From density inequalities to an energy bound: Fe²³⁺

Fe²³⁺ (lithium-like iron) has 3 electrons and a fixed nucleus, with H = Σᵢ(−½∇ᵢ² − 26/rᵢ) + W (continuum, nonrelativistic, atomic units), where W sums 1/rᵢⱼ over 3 pairs. A state with density ρ has kinetic energy T ≥ K∫ρ^(5/3) with K = 2.235 (Lieb–Thirring, with Frank, Hundertmark, Jex and Nam's constant), and ⟨W⟩ ≥ D(ρ) − C∫ρ^(4/3) with C = 1.68 (Lieb–Oxford), where D is the Hartree energy. Use them to bound Fe²³⁺'s lowest energy E.

Bounds are rounded outwards (lower ones down, upper ones up). Gaps and percentages come from the printed numbers.

The Hartree–Fock determinant 1s² 2s ²S gives E ≤ −734.2. It has T = 734.3 against K∫ρ^(5/3) = 510.8, and a repulsion 18.4 below its Hartree energy against the allowance C∫ρ^(4/3) = 35.7 (ρ spherically averaged). So Lieb–Thirring gives away 223.5, or 30% of T, and Lieb–Oxford 17.3.

Without W, Lieb–Thirring gives E ≥ −1.471 × 26² × 3^(1/3) ≥ −1435, where the exact shells give −26²(2/2 + 1/8) ≥ −760.5. To keep W, use D(ρ) ≥ ∫Vρ − D(σ), which drops D(ρ − σ) ≥ 0. Here σ is a sum of Gaussians of charges q and radii a, with the potential V = Σq erf(r/a)/r. Then E ≥ 3μ − D(σ) + ∫min[Kρ^(5/3) − Cρ^(4/3) − (26/r − V + μ)ρ], minimized over ρ at each point. With (q, a) = (0.04, 0.0024), (0.14, 0.0088), (0.62, 0.025), (2.2, 0.068) and μ = −140, E ≥ −1420. That is still 659.5 below the bare shells.

Instead, apply Lieb–Thirring only to a share ε of T, just to tame the concave term, and keep the rest exact. As f(ρ) = εKρ^(5/3) − Cρ^(4/3) ≥ −C²ρ/(4εK), that costs about εT + 3C²/(4εK) = 734.3ε + 0.947/ε, which suggests ε ≈ 0.036. The full bound is best at ε = 0.035, which leaves 3 electrons in h = −0.4825∇² − 26/r + V − C²/(0.14K), a shift of about 9.02. Then (q, a) = (1.56, 0.038), (1.39, 0.16) gives D(σ) ≤ 45.25 (the unrounded sum of self-energies near 25.5, 4.82 and a cross term near 14.9) and, per electron, the lower bounds 1s² −321.05, 2s −81.79, so E ≥ −723.89 − 45.25 ≥ −769.2.

A better line under f is a tangent to its convex envelope g, taken at the local value of σ: f(ρ) ≥ g(σ) + g′(σ)(ρ − σ). For ε = 0.043, g = f above ρ = (C/(2εK))³ = 668, where the determinant has about 1.1 electrons. Now h = −0.4785∇² − 26/r + V + g′(σ), with (q, a) = (0.22, 0.019), (1.49, 0.045), (1.27, 0.18). The tables give its terms at a few radii (adding V's parts as rounded), and then its filled levels beside the unscreened ones.

r | σ | V | g′(σ)
0.05 | 896 | 4.4 + 26.3 + 7.8 = 38.5 | −6.71
0.1 | 49.8 | 2.2 + 14.9 + 7.2 = 24.3 | −7.34
0.2 | 11.4 | 1.1 + 7.4 + 5.6 = 14.1 | −7.34
0.5 | 0.0174 | 0.44 + 2.98 + 2.54 = 5.96 | −7.34

subshell | electrons | −26²/(1.914n²) | determinant's orbital energy | level ≥
1s | 2 | −353 | −317 | −318.52
2s | 1 | −88.3 | −74.4 | −80.38

With D(σ) ≤ 45.10 (the unrounded sum of self-energies near 1.02, 19.7, 3.57 and cross terms near 7.57, 1.74, 11.5) and ∫[σg′(σ) − g(σ)] ≤ 4.70, E ≥ −717.42 − 45.10 − 4.70 ≥ −767.3. Other shares, with σ refitted, give:

ε | constant shift: E ≥ | tangent: E ≥ | gain
0.01 | −818.1 | −818.0 | 0.1
0.02 | −778.1 | −778.0 | 0.1
0.09 | −797.5 | −774.3 | 23.2
0.2 | −899.9 | −802.7 | 97.2

Evaluating each step in the determinant splits the gap (uncertified):

step | constant, ε = 0.035 | tangent, ε = 0.043
Lieb–Oxford | 17.30 | 17.30
Lieb–Thirring on εT | 7.82 | 9.61
replacing f by a line | 9.25 | 5.65
D(ρ − σ) | 0.10 | 0.02
the rest (orbital relaxation, mesh and rounding) | 0.53 | 0.52

The pointwise, constant and tangent bounds miss the determinant by 93%, 4.8% and 4.5% of its energy. In the last, Lieb–Oxford causes 52% of the gap. With only 3 electrons, −767.3 is 6.8 below the bound with no repulsion at all. Onsager's smearing, which needs no share of T, gives the best bound, E ≥ −745.6. The pointwise, constant and tangent bounds took 0.3, 0.3 and 1 seconds, but the constant one started from the σ of Onsager's bound, which took 0.5.